3-state Potts model on the honeycomb lattice, with J₁, J₃, J₄ and J₅

The infinite honeycomb lattice consists of the integer points (x, y) with x − y not divisible by 3, with metric R² = x² + xy + y². Each site has one of 3 colours s, and H = Σ J δ(sᵢ, sⱼ), counting each pair once, with couplings labelled by symmetry class.

class | R² | example | pairs per site
1 | 1 | (1,0) to (0,1) | 3/2
3 | 4 | (−1,0) to (1,0) | 3/2
4 | 7 | (−2,0) to (0,1) | 3
5 | 9 | (−2,0) to (1,0) | 3

Bound the ground-state energy per site, E₀, for (J₁, J₃, J₄, J₅) = (3, −1, 1, 1), (4, 1, 4, 3), (−3, −1, 1, 1), (20, 22, −15, 13), (−3, 3, 1, 1) and (8, 5, 2, 3).

With spatial averages P = ⟨δ(sᵢ, sⱼ)⟩, the energy per site is E = (3/2)J₁P₁ + (3/2)J₃P₃ + 3J₄P₄ + 3J₅P₅. An inequality that holds in every state of a small cluster can be averaged over all the cluster's symmetry images. That makes it a linear constraint on these moments in any configuration, periodic or not. Below, a, b, c, … are the values on a cluster's sites, in order, and brackets give the classes of their pairs. Each step adds a constraint that the last optimum violates, and minimizes E again. The steps were picked from a wider search, with the final certificate known.

For (3, −1, 1, 1), E = (9/2)P₁ − (3/2)P₃ + 3P₄ + 3P₅. Term by term, E ≥ −3/2 at the moments (P₁, P₃, P₄, P₅) = (0, 1, 0, 0).
On the 5-site cluster a (1,0), b (0,1), c (2,1), d (3,1), e (0,2) [ab, be, cd in class 1; ac, ae, ce in a further class 2, with R² = 3; bc in 3; ad, de in 4; bd in 5], weights 2, 3, −1, 2, 2 give ⟨Σ N²⟩ = 22 + 20P₁ − 6P₃ + 16P₄ + 12P₅ ≥ 9+9+4, or L₁ = 10P₁ − 3P₃ + 8P₄ + 6P₅ ≥ 0. Here N is the total weight of the sites of one colour, and 3 integers with a given sum have the least Σ N² when as equal as possible. It was −3 at the last optimum; now linear programming gives E ≥ −3/8 at (0, 1, 3/8, 0).
On the 4-site cluster a (0,1), b (3,1), c (0,2), d (0,4) [ac in 1; cd in 3; bc in 4; ab, ad, bd in 5], weights 1, 1, −1, 1 give ⟨Σ N²⟩ = 4 − 2P₁ − 2P₃ − 2P₄ + 6P₅ ≥ 1+1, or L₂ = 1 − P₁ − P₃ − P₄ + 3P₅ ≥ 0. It was −3/8; now E ≥ −3/10 at (0, 1, 3/10, 1/10).
On the sites of L₁, weights 2, 3, −1, 1, 2 give ⟨Σ N²⟩ = 19 + 22P₁ − 6P₃ + 8P₄ + 6P₅ ≥ 9+4+4, or L₃ = 1 + 11P₁ − 3P₃ + 4P₄ + 3P₅ ≥ 0. It was −1/2; now E ≥ −11/42 at (1/63, 46/63, 16/63, 0).
On a (1,0), b (2,0), c (−1,1), d (0,1), e (2,1), f (0,2) [ab, ad, be, cd, df in 1; ac, ae, af, bd, cf, ef in 2; bf, de in 3; bc in 4; ce in 5], weights 1, −1, 1, 2, −1, 2 give ⟨Σ N²⟩ = 12 + 16P₁ − 8P₃ − 2P₄ − 2P₅ ≥ 4+1+1, or L₄ = 3 + 8P₁ − 4P₃ − P₄ − P₅ ≥ 0. It was −1/21; now E ≥ −8/31 at (2/93, 68/93, 23/93, 0).
On a (1,0), b (0,1), c (2,1), d (3,1), e (0,2), with [ab] for δ(a, b), add these lines, whose means follow the arrows:
  3([ab] + [be]) − [cd] → 5P₁
  −2[bc] → −2P₃
  2([ad] + [de]) → 4P₄
  3[bd] → 3P₅
  2[ae] − ([ac] + [ce]) → 0, in class 2
Over 3⁵ states the least sum is 0, so L₅ = 5P₁ − 2P₃ + 4P₄ + 3P₅ ≥ 0. It was −34/93; now E ≥ 0 at (0, 2/3, 1/3, 0).
The certificate is E = (3/4)L₅ + (3/4)P₁ + (3/4)P₅, in which no term is negative. From above, a search of periodic cells suggests colour 1 at (0,−1), (2,0), (4,0), (0,1), (5,1), (1,2); colour 2 at (−1,0), (1,0), (2,1), (0,2), (0,4), (1,5); otherwise colour 3, with periods (3,3), (−3,6) (18-site 3×3 cell). Per cell 0 of 27, 18 of 27, 18 of 54 and 0 of 54 pairs are alike, which matches the optimum, so E₀ = 0.
Relative to the ordering energy (a uniformly random configuration’s energy minus this one’s), 3, the gap went 50%, 13%, 10%, 8.7%, 8.6%, 0, and dropping one constraint reopens it to 8.6% (L₅). For general couplings the multipliers are (−J₃ − J₄)/3 on L₄, (8J₄ − J₃)/12 on L₅, (18J₁ + 37J₃ − 8J₄)/12 on P₁ and (36J₅ − J₃ − 28J₄)/12 on P₅. Varying J₄ alone, the proof holds for −1/8 ≤ J₄ ≤ 1.

For (4, 1, 4, 3), E = 6P₁ + (3/2)P₃ + 12P₄ + 9P₅. With L₁ to L₅, E ≥ 0 at (0, 0, 0, 0).
On a (0,−2), b (−2,0), c (1,0), d (0,1) [cd in 1; ab in 3; ac, bd in 4; ad, bc in 5], unit weights give ⟨Σ N²⟩ = 4 + 2P₁ + 2P₃ + 4P₄ + 4P₅ ≥ 4+1+1, or L₆ = −1 + P₁ + P₃ + 2P₄ + 2P₅ ≥ 0. It was −1; now E ≥ 39/14 at (2/7, 5/7, 0, 0).
On a (1,0), b (2,0), c (0,1), d (3,1), e (1,3), add:
  [ab] + [ac] → 2P₁
  −[de] → −P₃
  2[be] + [ce] → 3P₄
  [ae] → P₅
  [bc] − [bd] → 0, in class 2
Over 3⁵ states the least sum is 0, so L₇ = 2P₁ − P₃ + 3P₄ + P₅ ≥ 0. It was −1/7; now E ≥ 3 at (1/3, 2/3, 0, 0).
The certificate is E − 3 = 3L₆ + (3/2)L₇ + (3/2)P₄ + (3/2)P₅. Take colour 1 where x − y ≡ 1, 8 mod 9; colour 2 for 5, 7; otherwise colour 3 (6-site cell). Per cell 3 of 9, 6 of 9, 0 of 18 and 0 of 18 pairs are alike, which matches the optimum, so E₀ = 3.
Relative to the ordering energy, 19/2 − 3 = 13/2, the gap went 46%, 3.3%, 0, and dropping one constraint reopens it to 46% (L₆) or 3.3% (L₇). The simpler choice of colour 1 where x − y ≡ 2 mod 3; otherwise colour 2 (2-site cell) has moments (0, 0, 0, 1), so the certificate's nonzero terms are L₆ = 1, L₇ = 1 and P₅ = 1, and it lies 3·1 + (3/2)·1 + (3/2)·1 = 6 above the lower bound.

For (−3, −1, 1, 1), E = −(9/2)P₁ − (3/2)P₃ + 3P₄ + 3P₅. With L₁ to L₇, E ≥ −5 at (1, 1, 0, 1/3).
On (−1,0), (1,0), (2,0) [bc in 1; ab in 3; ac in 5], weights 1, −1, 1 give ⟨Σ N²⟩ = 3 − 2P₁ − 2P₃ + 2P₅ ≥ 1, or L₈ = 1 − P₁ − P₃ + P₅ ≥ 0. It was −2/3; now E ≥ −9/2 at (1, 0, 0, 0).
On a (0,−1), b (1,0), c (2,0), d (0,1) [bc, bd in 1; ab, cd in 2; ad in 3; ac in 4], weights 1, −1, 1, 1 give ⟨Σ N²⟩ = 4 − 4P₁ + 2P₃ + 2P₄ ≥ 1+1, or L₉ = 1 − 2P₁ + P₃ + P₄ ≥ 0. It was −1; now E ≥ −7/2 at (2/3, 1/3, 0, 0).
The certificate is E + 7/2 = (5/2)L₈ + L₉ + 2P₄ + (1/2)P₅. Take colour 1 at (0,−1), (1,−1), (−1,0), (1,0), (−1,1), (0,1); colour 2 at (5,0), (5,1), (0,2), (1,2), (1,3), (0,4); otherwise colour 3, with periods (3,3), (−3,6) (18-site 3×3 cell). Per cell 18 of 27, 9 of 27, 0 of 54 and 0 of 54 pairs are alike, which matches the optimum, so E₀ = −7/2.
Relative to the ordering energy, 7/2, the gap went 43%, 29%, 0, and dropping one constraint reopens it to 43% (L₈) or 29% (L₉). As P₃ = 1/3 − (2/3)L₈ + (1/3)L₉ − (1/3)P₄ + (2/3)P₅, any configuration within ε of E₀ has 1/3 − (4/15)ε ≤ P₃ ≤ 1/3 + (4/3)ε.

For (20, 22, −15, 13), E = 30P₁ + 33P₃ − 45P₄ + 39P₅. With L₁ to L₉, E ≥ −45 at (0, 0, 1, 0).
On a (1,0), b (2,0), c (3,1), d (0,2) [ab in 1; ad, bc in 2; bd in 3; ac, cd in 4], weights 1, 1, −1, 1 give ⟨Σ N²⟩ = 4 + 2P₁ + 2P₃ − 4P₄ ≥ 1+1, or L₁₀ = 1 + P₁ + P₃ − 2P₄ ≥ 0. It was −1; now E ≥ −45/2 at (0, 0, 1/2, 0).
On the sites of L₂, unit weights give ⟨Σ N²⟩ = 4 + 2P₁ + 2P₃ + 2P₄ + 6P₅ ≥ 4+1+1, or L₁₁ = −1 + P₁ + P₃ + P₄ + 3P₅ ≥ 0. It was −1/2; now E ≥ −20 at (1/3, 0, 2/3, 0).
The certificate is E + 20 = 25L₁₀ + 5L₁₁ + 3P₃ + 24P₅. Take colour 1 at (1,0), (5,0), (0,1), (5,1), (0,5), (1,5); colour 2 at (−1,0), (4,0), (−1,1), (3,1), (0,2), (1,2); otherwise colour 3, with periods (3,3), (−3,6) (18-site 3×3 cell). Per cell 9 of 27, 0 of 27, 36 of 54 and 0 of 54 pairs are alike, which matches the optimum, so E₀ = −20.
Relative to the ordering energy, 19 + 20 = 39, the gap went 64%, 6.4%, 0, and dropping one constraint reopens it to 64% (L₁₀) or 6.4% (L₁₁). For general couplings the multipliers are (J₁ − 2J₄)/2 on L₁₀, J₁ + J₄ on L₁₁, (3J₃ − 3J₁)/2 on P₃ and 3J₅ − 3J₁ − 3J₄ on P₅. Varying J₅ alone, the proof holds for J₅ ≥ 5.

For (−3, 3, 1, 1), E = −(9/2)P₁ + (9/2)P₃ + 3P₄ + 3P₅. With L₁ to L₁₁, E ≥ −2 at (2/3, 0, 1/3, 0).
The certificate is E + 2 = (5/2)L₉ + (1/2)L₁₁ + (3/2)P₃ + (3/2)P₅. Take colour 1 where x − y ≡ 1, 2 mod 9; colour 2 for 4, 5; otherwise colour 3 (6-site cell). Per cell 6 of 9, 0 of 9, 6 of 18 and 0 of 18 pairs are alike, which matches the optimum, so E₀ = −2.
Relative to the ordering energy, 2 + 2 = 4, dropping one constraint reopens the gap to 63% (L₉) or 2.5% (L₁₁). As P₄ = 1/3 + (1/3)L₉ + (2/3)L₁₁ − P₃ − 2P₅, any configuration within ε of E₀ has 1/3 − (4/3)ε ≤ P₄ ≤ 1/3 + (4/3)ε.

For (8, 5, 2, 3), E = 12P₁ + (15/2)P₃ + 6P₄ + 9P₅. With L₁ to L₁₁, E ≥ 15/4 at (0, 0, 1/4, 1/4).
On a (0,−1), b (−1,0), c (2,0), d (0,1), e (−3,2), f (0,2), add:
  2([ab] + [df]) → 4P₁
  2([ad] + [be]) → 4P₃
  2([bf] + [de]) → 4P₄
  2([ae] + [af] + [ef]) + [bc] → 7P₅
  [bd] − [cd] → 0, in class 2
Over 3⁶ states the least sum is 3, so L₁₂ = −3 + 4P₁ + 4P₃ + 4P₄ + 7P₅ ≥ 0. It was −1/4; now E ≥ 4 at (0, 0, 1/6, 1/3).
The certificate is E − 4 = L₆ + L₁₂ + 7P₁ + (5/2)P₃. Take colour 1 where x − y ≡ 1, 4, 11, 14 mod 18; colour 2 for 2, 7, 10, 17; otherwise colour 3 (12-site cell). Per cell 0 of 18, 0 of 18, 6 of 36 and 12 of 36 pairs are alike, which matches the optimum, so E₀ = 4.
Relative to the ordering energy, 23/2 − 4 = 15/2, the gap went 3.3%, 0, and dropping one constraint reopens it to 1.9% (L₆) or 3.3% (L₁₂). The simpler choice of colour 1 where x − y ≡ 1, 8 mod 15; colour 2 for 2, 5, 11, 14; otherwise colour 3 (10-site cell) has moments (0, 0, 0, 3/5), so the certificate's nonzero terms are L₆ = 1/5 and L₁₂ = 6/5, and it lies 1/5 + 6/5 = 7/5 above the lower bound.

The searches whose results were kept took 0.2 s.